A sum of squares for a multi-spin Ising model in a transverse field on a graph of five sites and seven bonds

Each site has a spin ½ with Pauli matrices X, Y, Z, and a string is a product of these. Enclose the lowest eigenvalue E₀ of
  (a) H = −2Z₁Z₂Z₃ − 2Z₂Z₃Z₄ − 2Z₂Z₃Z₅ − X₁ − X₂ − X₃ − X₄ − X₅
  (b) H = Z₁Z₂Z₃ + 3Z₂Z₃Z₄ + 3Z₂Z₃Z₅ − X₁ − 5X₂ − 2X₃ − X₄ − X₅

Bounds are rounded outwards (lower ones down, upper ones up). Unless stated otherwise, percentages come from the rounded numbers as printed.

(a) Giving each term its own lowest eigenvalue, E₀ ≥ −11. The aim is to write the energy as a constant plus squares A†A, whose means cannot be negative. H is unchanged by the site permutations (1 4 5), (1 4) and (2 3). Average the ground state over the group that these generate, and write ≃ between operators that then have equal means. Then H ≃ −6Z₁Z₂Z₃ − 3X₁ − 2X₂. In A†A, two strings with real coefficients leave a cross term only if they commute, and a relative factor i reverses that. Take
  A₁ = 3 + 4Z₁Z₂Z₃ − 12Z₂Z₃Z₄ − 4Z₂Z₃Z₅ − 4iY₁Z₂Z₃ + 5iY₂Z₃Z₄ + 4Z₁Z₄ + 4Z₄Z₅
    A₁†A₁ = 258 − 72Z₁Z₂Z₃ − 72Z₂Z₃Z₄ − 120Z₂Z₃Z₅ − 72Z₁Z₄ + 120Z₄Z₅ − 32X₁ + 40Z₁X₂Z₄ − 120X₂ − 40X₂Z₄Z₅ − 32X₁Z₂Z₃Z₄ ≃ 258 − 264Z₁Z₂Z₃ + 48Z₁Z₄ − 32X₁ − 120X₂ − 32Z₁Z₂Z₃X₄
  A₂ = 3 − 3X₁ − 2iY₁Z₂Z₃ − Z₁Z₄
    A₂†A₂ = 23 − 18X₁ − 6Z₁Z₄ − 12Z₁Z₂Z₃ + 4X₁Z₂Z₃Z₄ ≃ 23 − 18X₁ − 6Z₁Z₄ − 12Z₁Z₂Z₃ + 4Z₁Z₂Z₃X₄
Let W = A₁†A₁ + 8A₂†A₂, and compare it with the energy term by term:
operator | coefficient in W | in 60H
Z₁Z₂Z₃ | −264 + 8·(−12) = −360 | −360
X₁ | −32 + 8·(−18) = −176 | −180
X₂ | −120 | −120
Z₁Z₄ | 48 + 8·(−6) = 0 | 0
Z₁Z₂Z₃X₄ | −32 + 8·4 = 0 | 0
1 | 258 + 8·23 = 442 | 0
So 60H ≃ W − 442 − 4X₁. As ⟨W⟩ ≥ 0 and no string's mean exceeds 1 in size, E₀ ≥ (−442 − 4)/60 = −223/30 ≥ −7.4334.

For an upper bound, take these blocks side by side (unnormalized, with Z = 1 on ↑):
  |↑⟩ + 4|↓⟩ on site 1, with ⟨X₁⟩ = 8/17, ⟨Z₁⟩ = −15/17
  |↑↑⟩ + 5|↑↓⟩ + 5|↓↑⟩ + |↓↓⟩ on sites 2 and 3, with ⟨X₂⟩ = ⟨X₃⟩ = 5/13, ⟨Z₂Z₃⟩ = −12/13
  |↑⟩ + 4|↓⟩ on site 4, with ⟨X₄⟩ = 8/17, ⟨Z₄⟩ = −15/17
  |↑⟩ + 4|↓⟩ on site 5, with ⟨X₅⟩ = 8/17, ⟨Z₅⟩ = −15/17
A term's mean is the product of its parts' means in the blocks. This gives ⟨H⟩ = −2·(−15/17)·(−12/13) − 2·(−12/13)·(−15/17) − 2·(−12/13)·(−15/17) − 8/17 − 5/13 − 5/13 − 8/17 − 8/17 = −1562/221 ≤ −7.0678.

Hence −7.4334 ≤ E₀ ≤ −7.0678, a gap of 5.2% of the trial energy's depth below the spectrum's mean (at 0). Numerically (uncertified) E₀ ≈ −7.2801, so the upper bound has 58% of the slack. Of the unrounded lower bound's slack in the ground state, in shares rounded to add up, the squares in turn hold 36%, 47%, and the leftover terms 17%.

(b) Term by term, E₀ ≥ −17. H is unchanged by the site permutation (4 5). Average the ground state over the group that this generates, and write ≃ between operators that then have equal means. Then H ≃ Z₁Z₂Z₃ + 6Z₂Z₃Z₄ − X₁ − 5X₂ − 2X₃ − 2X₄. Take
  A₁ = 6 − 6X₄ + 3iZ₂Z₃Y₄ − Z₁Z₄ − 2Z₄Z₅
    A₁†A₁ = 86 − 72X₄ − 12Z₁Z₄ − 24Z₄Z₅ + 36Z₂Z₃Z₄ − 6Z₁Z₂Z₃X₄ − 12Z₂Z₃X₄Z₅ + 4Z₁Z₅ ≃ 86 − 72X₄ − 8Z₁Z₄ − 24Z₄Z₅ + 36Z₂Z₃Z₄ − 6Z₁Z₂Z₃X₄ − 12Z₂Z₃Z₄X₅
  A₂ = 6Z₂Z₃Z₄ + X₁ − 5iY₂Z₃Z₄ + iZ₂Z₃Y₅ + Z₁Z₄ + 2Z₄Z₅
    A₂†A₂ = 68 + 12X₁Z₂Z₃Z₄ − 60X₂ + 12Z₁Z₂Z₃ + 24Z₂Z₃Z₅ + 4X₁Z₄Z₅ + 4Z₂Z₃Z₄X₅ + 4Z₁Z₅ ≃ 68 + 12X₁Z₂Z₃Z₄ − 60X₂ + 12Z₁Z₂Z₃ + 24Z₂Z₃Z₄ + 4X₁Z₄Z₅ + 4Z₂Z₃Z₄X₅ + 4Z₁Z₄
  A₃ = 2 + 3Z₂Z₃Z₅ − X₁ − 2iZ₂Y₃Z₅ + Z₄Z₅
    A₃†A₃ = 19 + 12Z₂Z₃Z₅ − 4X₁ + 4Z₄Z₅ − 6X₁Z₂Z₃Z₅ − 12X₃ + 6Z₂Z₃Z₄ − 2X₁Z₄Z₅ ≃ 19 + 18Z₂Z₃Z₄ − 4X₁ + 4Z₄Z₅ − 6X₁Z₂Z₃Z₄ − 12X₃ − 2X₁Z₄Z₅
Let W = A₁†A₁ + 3A₂†A₂ + 6A₃†A₃:
operator | in W | in 36H
Z₁Z₂Z₃ | 3·12 = 36 | 36
Z₂Z₃Z₄ | 36 + 3·24 + 6·18 = 216 | 216
X₁ | 6·(−4) = −24 | −36
X₂ | 3·(−60) = −180 | −180
X₃ | 6·(−12) = −72 | −72
X₄ | −72 | −72
Z₁Z₄ | −8 + 3·4 = 4 | 0
Z₄Z₅ | −24 + 6·4 = 0 | 0
Z₁Z₂Z₃X₄ | −6 | 0
Z₂Z₃Z₄X₅ | −12 + 3·4 = 0 | 0
X₁Z₂Z₃Z₄ | 3·12 + 6·(−6) = 0 | 0
X₁Z₄Z₅ | 3·4 + 6·(−2) = 0 | 0
1 | 86 + 3·68 + 6·19 = 404 | 0
So 36H ≃ W − 404 − 12X₁ − 4Z₁Z₄ + 6Z₁Z₂Z₃X₄. Thus E₀ ≥ (−404 − 12 − 4 − 6)/36 = −71/6 ≥ −11.8334.

For an upper bound, start from the state with X₁ = X₂ = X₃ = X₄ = X₅ = 1. With c = cos θ and s = sin θ, U = exp(iθG/2) has U†PU = cP + i·sPG if P anticommutes with G. Apply U in turn for
  G = Y₂Z₃Z₄, c₁ = 12/13, s₁ = −5/13
  G = Z₂Z₃Y₅, c₂ = 12/13, s₂ = −5/13
Only products of the fixed strings have nonzero means in the starting state, so ⟨Z₁Z₂Z₃⟩ = 0, ⟨Z₂Z₃Z₄⟩ = s₁ = −5/13, ⟨Z₂Z₃Z₅⟩ = s₂ = −5/13, ⟨X₁⟩ = 1, ⟨X₂⟩ = ⟨X₃⟩ = c₁c₂ = 144/169, ⟨X₄⟩ = c₁ = 12/13, ⟨X₅⟩ = c₂ = 12/13. This gives ⟨H⟩ = 3·(−5/13) + 3·(−5/13) − 1 − 5·(144/169) − 2·(144/169) − 12/13 − 12/13 = −1879/169 ≤ −11.1183.

Hence −11.8334 ≤ E₀ ≤ −11.1183, a gap of 6.4% of the trial energy's depth below the spectrum's mean (at 0). Numerically E₀ ≈ −11.4354, so the lower bound has 56% of the slack. The squares hold 6%, 15%, 18%, and the leftover terms 61%.